Lehmann's bounds on two ¹Σ⁺ levels of BeLiH⁶⁺ (line with spacings R and 3R/2, R = 1 bohr)

Two electrons move in the continuum around fixed nuclei: Li, Be and H lie on a line in that order, with spacings R and 3R/2, where R = 1. In atomic units Ĥ = h₁ + h₂ + 1/r₁₂, with h = −∇²/2 − 3/r_Li − 4/r_Be − 1/r_H. Energies omit the nuclear repulsion, 12/1 + 4/1.5 + 3/2.5 ≈ 15.867. The point group is C∞v, of whose rotations about the z axis only multiples of 45° are used to sort the states. In the sector ¹Σ⁺ (totally symmetric), the levels are E₀ ≤ E₁ ≤ …, with each multiplet counted once. Enclose the lowest few together.

Energy bounds are rounded outwards (lower ones and ρ down, upper ones up), and certified gaps are rounded up. The height above E₀ and its percentage come from the printed bounds.

The states of h below −2.54 are counted by the eigenvalues above 1 of its Birman–Schwinger kernel. Expanding that in 1518 Sturmians, with a bound on the rest, shows that eigenvalue number 15 is at most 0.958, so there are only 14: 6×σ + 3×π + δ. Gaussian orbitals |i⟩ approximate those, and 3×σ + 2×π more allow for correlation. Bounds on their residuals prove h ≥ Σ eᵢ|i⟩⟨i| − 2.54(1 − P), where P projects on all 21. These are the main ones used below, with their radius about the centre of charge, their mean inverse distance from each kind of centre (which shows where they sit) and their e:

orbital | √⟨r²⟩ | ⟨1/r_Li⟩ | ⟨1/r_Be⟩ | ⟨1/r_H⟩ | e
1σ | 0.476 | 1.16 | 3.82 | 0.64 | −11.797
2σ | 0.903 | 3.02 | 1.37 | 0.44 | −8.491
3σ | 1.39 | 0.62 | 1.13 | 1.09 | −4.678
4σ | 1.3 | 1.06 | 1.02 | 0.59 | −3.904
5σ | 1.8 | 0.98 | 0.75 | 0.48 | −3.467
6σ | 2.2 | 0.60 | 0.74 | 0.98 | −2.691

Without repulsion a configuration has its bare energy, the sum of its e. A state with an electron outside P is only known to lie above −11.797 − 2.54 = −14.337, a ceiling on every bound from these orbitals. Bazley's projection restores part of the repulsion: by Cauchy–Schwarz, 1/r₁₂ is at least the operator that is (Q r₁₂ Q)⁻¹ on a set Q of configurations and 0 elsewhere, so that replacement lowers every level.

Alone in Q, a configuration is lifted by 1/⟨r₁₂⟩, which is less than its true ⟨1/r₁₂⟩, while the others stay at their bare energies. The lowest few are:

sector | configuration | bare | ⟨r₁₂⟩ | bare + 1/⟨r₁₂⟩ | ⟨1/r₁₂⟩
¹Σ⁺ | (1σ)² | −11.797 − 11.797 = −23.594 | 0.5847 | −21.88 | 2.37
¹Σ⁺ | 1σ 2σ | −11.797 − 8.491 = −20.288 | 0.9313 | −19.21 | 1.47
¹Σ⁺ | (2σ)² | −8.491 − 8.491 = −16.982 | 0.7673 | −15.68 | 1.87
¹Σ⁺ | 1σ 3σ | −11.797 − 4.678 = −16.475 | 1.286 | −15.70 | 1.07
¹Σ⁺ | 1σ 4σ | −11.797 − 3.904 = −15.701 | 1.323 | −14.95 | 0.992
¹Σ⁺ | 1σ 5σ | −11.797 − 3.467 = −15.264 | 1.815 | −14.71 | 0.762
¹Σ⁺ | 1σ 6σ | −11.797 − 2.691 = −14.488 | 1.993 | −13.99 | 0.727

That projection supplies a ρ ≤ Eₙ. Take the lowest n Ritz functions ψ of K correlated Gaussians, with upper bounds λ and residuals r = (Ĥ − λ)ψ. If their matrix of (Ĥ − x)(Ĥ − ρ) has k negative eigenvalues, then at least k levels lie between x and ρ, so Eₙ₋ₖ > x. That is Lehmann's bound. Even with half its kinetic energy, h is certified to stay above −22. So with T the electrons' kinetic energy and any s > 0, Ĥ + c ≥ (T + s)/2 for c = 44 + s/2. Dividing the product by Ĥ + c gives a weighted bound, in which (ρ + c)μ takes the place of ‖r‖² when x is near λ, for a certified μ ≥ 2⟨r|(T + s)⁻¹|r⟩. For comparison, "one by one" estimates the gap from applying that to single functions from the top down, each taking as its ρ the better of the result for the level above and Bazley's bound on it.

¹Σ⁺ has 9·10/2 (σ⊗σ) + 5·6/2 (π⊗π) + 1·2/2 (δ⊗δ) = 61 configurations. With Q made from the lowest orbitals:

orbitals | size of Q | E₀ ≥ | E₁ ≥ | E₂ ≥
1 | 1 | −21.884 | −20.288 | −16.982
2 | 3 | −21.825 | −19.114 | −16.475
4 | 4 | −21.816 | −19.113 | −16.475
5 | 7 | −21.783 | −19.110 | −15.701
7 | 16 | −21.766 | −19.061 | −15.661
14 | 28 | −21.751 | −19.057 | −15.625
17 | 39 | −21.694 | −19.021 | −15.604
21 | 61 | −21.603 | −18.943 | −15.546

Take n = 2, ρ = −15.546, s = 10 and c = 49. In brackets is each Ritz value's gap to its weighted lower bound, with both rounded outwards:

K | λ₀ | λ₁ | seconds
8 | −21.294 (1.479) | −18.632 (3.382) | 0.4
16 | −21.396 (0.334) | −18.768 (1.192) | 0.7
32 | −21.417 (0.063) | −18.821 (0.190) | 1.6
64 | −21.4216 (0.0083) | −18.829 (0.025) | 4.5
128 | −21.42218 (0.00075) | −18.8301 (0.0021) | 13
256 | −21.422222 (0.000067) | −18.83024 (0.00021) | 45

At K = 256, the certified gaps compare with the estimates from the matrix's diagonal alone:

level | ‖r‖²/(ρ − λ) | unweighted gap | μ(ρ + c)/(ρ − λ) | weighted gap | one by one
E₀ | 1.58/5.876222 ≈ 0.27 | 0.28 | 1.15×10⁻⁵·33.454/5.876222 ≈ 6.5×10⁻⁵ | 0.000067 | 0.00013
E₁ | 1.79/3.28424 ≈ 0.55 | 0.55 | 1.98×10⁻⁵·33.454/3.28424 ≈ 0.00020 | 0.00021 | 0.00020

level | leading configurations (uncertified) | best enclosure | height above E₀
E₀ | (1σ)² 95% | [−21.422289, −21.422222] | —
E₁ | 1σ 2σ 95% | [−18.83045, −18.83024] | [2.591772, 2.592049] (±0.0053%)